Temple and Schur bounds for Ni₆ as a ring of 6 with second-neighbour bonds

All 6 sites are Ni²⁺ (s = 1). H = Σ J Sᵢ·Sⱼ over 12 bonds (model values, cm⁻¹):
J = 12 on 2–4, 2–6, 4–6
J = 8 on 1–3, 1–5, 3–5
J = −4 on 1–2, 1–6, 2–3, 3–4, 4–5, 5–6
Bound E(S), the lowest energy of total spin S, and find the ground state's spin.

Bounds are rounded outwards (lower ones down, upper ones up), and the squared elements w and the terms of Schur's sum are rounded up. Errors and differences come from the printed numbers.

With S(…) summing spins, H is H₀ = 8 S₁·S₅ + 8 S(1,5)·S₃ + 12 S₂·S₆ + 12 S(2,6)·S₄ − 4 S(1,3,5)·S(2,4,6) plus V = 4 S₁·S₄ + 4 S₂·S₅ + 4 S₃·S₆. If S(1,5), S(1,3,5), S(2,6) and S(2,4,6) have spins a, b, c and d, H₀ has Kambe's levels ε = 6 b(b+1) + 8 d(d+1) − 2 S(S+1) − 60. Piece by piece,
  4 S₁·S₄ ≥ −4×1×(1 + 1) = −8
  4 S₂·S₅ ≥ −4×1×(1 + 1) = −8
  4 S₃·S₆ ≥ −4×1×(1 + 1) = −8
So V ≥ −8 − 8 − 8 = −24.

By Weyl, a sector's nth level is at least its nth ε − 24; ρ is this bound for n = 2. Its first Kambe state has ⟨H⟩ = η ≥ E, where each bond of V adds J × projection factors × the dot product of the groups it joins. V's squared elements w to other states follow from 6j symbols, and only nonzero ones are listed. Temple gives E ≥ η − Σw/(ρ − η) if η < ρ. The Schur complement gives E ≥ L if L < ρ and Σ w/(ε − 24 − L) ≤ η − L.

S = 0, 15 multiplets: (a, b, c, d) = (1, 0, 1, 0) at ε = −60, (0, 1, 0, 1) at −32, (0, 1, 1, 1) at −32, (0, 1, 2, 1) at −32, …
  η = −60 + 0 + 0 + 0 = −60, and ρ = −56.
  To (0, 1, 0, 1) at −32: w = 4²×4/27 < 2.371
  To (0, 1, 1, 1) at −32: w = (2×4 + 4)²×1/9 = 16
  To (0, 1, 2, 1) at −32: w = 4²×5/27 < 2.963
  To (1, 1, 0, 1) at −32: w = (4 + 2×4)²×1/9 = 16
  To (1, 1, 1, 1) at −32: w = (2×4 − 4 + 2×4)²×1/12 = 12
  To (1, 1, 2, 1) at −32: w = (4 + 2×4)²×5/36 = 20
  To (2, 1, 0, 1) at −32: w = 4²×5/27 < 2.963
  To (2, 1, 1, 1) at −32: w = (2×4 + 4)²×5/36 = 20
  To (2, 1, 2, 1) at −32: w = 4²×25/108 < 3.704
  Temple: E ≥ −60 − 96.001/4 ≥ −84.01.
  Schur: L = −68.01 works, as 2.371/12.01 + 16/12.01 + 2.963/12.01 + 16/12.01 + 12/12.01 + 20/12.01 + 2.963/12.01 + 20/12.01 + 3.704/12.01 ≤ 0.198 + 1.333 + 0.247 + 1.333 + 1 + 1.666 + 0.247 + 1.666 + 0.309 = 7.999 ≤ 8.01.

S = 1, 36 multiplets: (a, b, c, d) = (0, 1, 1, 0) at ε = −52, (1, 1, 1, 0) at −52, (2, 1, 1, 0) at −52, (1, 0, 0, 1) at −48, …
  η = −52 + 0 + 0 + 0 = −52. The lowest ε is degenerate, so Weyl's E ≥ −76 stands.

S = 2, 40 multiplets: (a, b, c, d) = (0, 1, 0, 1) at ε = −44, (0, 1, 1, 1) at −44, (0, 1, 2, 1) at −44, (1, 1, 0, 1) at −44, …
  η = −44 + 0 + 0 + 0 = −44. The lowest ε is degenerate, so Weyl's E ≥ −68 stands.

S = 3, 29 multiplets: (a, b, c, d) = (1, 2, 0, 1) at ε = −32, (1, 2, 1, 1) at −32, (1, 2, 2, 1) at −32, (2, 2, 0, 1) at −32, …
  η = −32 + 4×(1/4)×2 + 0 + 0 = −30. The lowest ε is degenerate, so Weyl's E ≥ −56 stands.

Diagonalization certifies −63.9243 ≤ E(0) ≤ −63.9242. Errors from that upper end, relative to η − E ≈ −60 + 63.9242 = 3.9242, with Schur and Ritz keeping the lowest Kambe states exactly:
  Weyl: ≥ −84 (512%)
  Temple: ≥ −84.01 (512%)
  1 state: ≥ −68.01 (104%), ≤ −60 (100%)
  10 states: ≥ −63.957 (0.84%), ≤ −63.78 (3.7%)
  14 states: ≥ −63.9243 (<0.01%), ≤ −63.9236 (0.015%)
With the true second level, about −43.19, in place of ρ, Temple's formula would give −60 − 96.001/16.81 ≈ −65.71, an error of 46%.

For other spins Weyl gives E(4) ≥ −40 from (1, 2, 1, 2), E(5) ≥ −24 from (2, 3, 1, 2), E(6) ≥ 0 from (2, 3, 2, 3). That leaves S = 0, 1 and 2 open. With every sector diagonalized, E(0) ≤ −63.9242 and any other spin has E ≥ −57.666, so 0 is lowest, by at least 6.2582 cm⁻¹.